Borromean windows of AAABB and its parts, in Yukawa wells

Particles move in the three-dimensional continuum at zero total momentum, with H = Σkᵢpᵢ² + gΣxᵢⱼ v(rᵢⱼ), p = −i∇ and v(r) = −exp(−r)/r. Here k = ħ²/2m is 1 for A and 1 for B, and x is 0.8 for AA, 1 for AB and 0 for BB. Like particles are bosons. For AAA, AAB, ABB, AAAB, AABB and AAABB, numbered as written, bound the critical g above which H has negative spectrum. Which can be bound while none of their parts is?

Bounds are rounded outwards (lower ones down, upper ones up), which can only narrow a proved window. The table's ratios come from the printed bounds, and are also rounded outwards.

Counting nodes at zero energy shows that p² + gv first binds at g₀ ∈ [1.6798, 1.6799]. So a pair binds at g₀(kᵢ + kⱼ)/x, which is in [4.199, 4.200] for AA and [3.359, 3.360] for AB.
If the kinetic energy T is at least Σaᵢⱼpᵢⱼ², with each pᵢⱼ conjugate to rᵢⱼ, then H ≥ 0 for g ≤ g₀ min(a/x). The naive shares (kᵢ + kⱼ)/(number of bodies − 1) drop each pair's overall motion, and Hall and Post's (kᵢ + kⱼ)(mᵢ + mⱼ)/Σm do not. Better still, take a simplex with squared edges Dᵢⱼ, put (Dⱼₗ − Dᵢₗ)/2Dᵢⱼ of each spectator's pₗ into pᵢⱼ, match T whenever pᵢ = −pⱼ and the rest vanish, and tune D until a is nearly proportional to x. Shares and their equations are exact rationals, used unrounded, and decimals of a/x are rounded down. In the other direction, a trial state has negative energy above g = ⟨T⟩/⟨−Σxv⟩.

AAA. For AA, the naive a/x = 5/4 gives 2.099, and Hall and Post's 5/3 gives 2.799. A Gaussian with ⟨r²⟩ ≈ 4.05 has ⟨T⟩ ≤ 2.224 and ⟨Σxv⟩ ≤ −0.4922, so its energy is negative from g = 4.519.

AAB. For AA and AB, the naive a/x = (5/4, 1) gives 1.679, and Hall and Post's (5/3, 4/3) gives 2.239. Edges D₁₂ = 23 and D₁₃ = 21 give p₁₂ = (p₁ − p₂)/2 and p₁₃ = (p₁ − p₃)/2 − (1/21)p₂. Matching needs
a₁₂ + 0.5998 a₁₃ ≈ 2
(1/4) a₁₂ + 1.2046 a₁₃ ≈ 2
so T ≈ 1.147 p₁₂² + 1.422 (p₁₃² + p₂₃²). Now a/x ≥ (1.433, 1.422), and nothing binds up to 2.388. A Gaussian with ⟨r²⟩ ≈ (4.32, 3.95) has ⟨T⟩ ≤ 2.217 and ⟨Σxv⟩ ≤ −0.5738, so its energy is negative from g = 3.864.

ABB. For AB, the naive a/x = 1 gives 1.679, and Hall and Post's 4/3 gives 2.239. Edges D₁₂ = 26 and D₂₃ = 38 give p₁₂ = (p₁ − p₂)/2 + (3/13)p₃ and p₂₃ = (p₂ − p₃)/2. Matching needs
(725/676) a₁₂ + (1/4) a₂₃ = 2
(361/338) a₁₂ + a₂₃ = 2
so T = (676/363) (p₁₂² + p₁₃²) + (4/363) p₂₃². Now a/x ≥ 1.862, and nothing binds up to 3.127. A Gaussian with ⟨r²⟩ ≈ (4.05, 5.93) has ⟨T⟩ ≤ 2.075 and ⟨Σxv⟩ ≤ −0.4102, so its energy is negative from g = 5.059.

AAAB. For AA and AB, the naive a/x = (5/6, 2/3) gives 1.119, and Hall and Post's (5/4, 1) gives 1.679. Edges D₁₂ = 11 and D₁₄ = 10 give p₁₂ = (p₁ − p₂)/2 and p₁₄ = (p₁ − p₄)/2 − (1/20)(p₂ + p₃). Matching needs
(3/2) a₁₂ + (121/200) a₁₄ = 2
(1/2) a₁₂ + (281/200) a₁₄ = 2
so T = (320/361) (p₁₂² + p₁₃² + p₂₃²) + (400/361) (p₁₄² + p₂₄² + p₃₄²). Now a/x ≥ (1.108, 1.108), and nothing binds up to 1.861. A Gaussian with ⟨r²⟩ ≈ (4.26, 3.90) has ⟨T⟩ ≤ 3.324 and ⟨Σxv⟩ ≤ −1.106, so its energy is negative from g = 3.006.

AABB. For AA and AB, the naive a/x = (5/6, 2/3) gives 1.119, and Hall and Post's (5/4, 1) gives 1.679. Edges D₁₂ = 43, D₁₃ = 47 and D₃₄ = 60 give p₁₂ = (p₁ − p₂)/2, p₁₃ = (p₁ − p₃)/2 + (2/47)p₂ + (13/94)p₄ and p₃₄ = (p₃ − p₄)/2. Matching needs
a₁₂ + 0.8370 a₁₃ ≈ 2
(1/4) a₁₂ + 1.4344 a₁₃ + (1/4) a₃₄ ≈ 2
1.6297 a₁₃ + a₃₄ ≈ 2
so T ≈ 0.9763 p₁₂² + 1.223 (p₁₃² + p₁₄² + p₂₃² + p₂₄²) + 0.006920 p₃₄². Now a/x ≥ (1.220, 1.222), and nothing binds up to 2.049. A Gaussian with ⟨r²⟩ ≈ (3.77, 4.11, 5.25) has ⟨T⟩ ≤ 3.264 and ⟨Σxv⟩ ≤ −0.9839, so its energy is negative from g = 3.318.

AAABB. For AA and AB, the naive a/x = (5/8, 1/2) gives 0.839, and Hall and Post's (1, 4/5) gives 1.343. Edges D₁₂ = 46, D₁₄ = 48 and D₄₅ = 57 give p₁₂ = (p₁ − p₂)/2, p₁₄ = (p₁ − p₄)/2 + (1/48)(p₂ + p₃) + (3/32)p₅ and p₄₅ = (p₄ − p₅)/2. Matching needs
(3/2) a₁₂ + 0.9184 a₁₄ ≈ 2
(1/2) a₁₂ + 1.7182 a₁₄ + (1/4) a₄₅ ≈ 2
2.1152 a₁₄ + a₄₅ ≈ 2
so T ≈ 0.7557 (p₁₂² + p₁₃² + p₂₃²) + 0.9435 (p₁₄² + p₁₅² + p₂₄² + p₂₅² + p₃₄² + p₃₅²) + 0.004341 p₄₅². Now a/x ≥ (0.9445, 0.9434), and nothing binds up to 1.584. A Gaussian with ⟨r²⟩ ≈ (3.93, 4.10, 4.86) has ⟨T⟩ ≤ 4.409 and ⟨Σxv⟩ ≤ −1.722, so its energy is negative from g = 2.561.

Sums of correlated Gaussians (their number and time in brackets) give upper bounds. The last column is the critical g relative to the g at which one of the cluster's pairs first binds, so it is at most 1.
cluster | critical g ≥ | ≤, small basis | ≤, large basis | ratio
AAA | 2.799 | 3.415 (8, 0.3 s) | 3.400 (32, 3.2 s) | [0.666, 0.810]
AAB | 2.388 | 2.941 (8, 0.1 s) | 2.898 (32, 1.1 s) | [0.710, 0.863]
ABB | 3.127 | 3.401 (8, 0.1 s) | 3.340 (32, 1.1 s) | [0.930, 0.995]
AAAB | 1.861 | 2.471 (6, 0.2 s) | 2.429 (28, 4.6 s) | [0.553, 0.724]
AABB | 2.049 | 2.633 (10, 0.4 s) | 2.610 (48, 10 s) | [0.609, 0.778]
AAABB | 1.584 | 2.161 (6, 0.6 s) | 2.134 (28, 18 s) | [0.471, 0.636]
AAA is bound with no bound part for 3.400 < g ≤ 4.199. AAB is bound with no bound part for 2.898 < g ≤ 3.359. ABB is bound with no bound part for 3.340 < g ≤ 3.359. AAAB has negative spectrum before any pair does, but AAB is only excluded up to 2.388, so which of them binds first is undecided. AABB has negative spectrum before any pair does, but AAB is only excluded up to 2.388, so which of them binds first is undecided. AAABB has negative spectrum before any pair does, but AAAB is only excluded up to 1.861, so which of them binds first is undecided.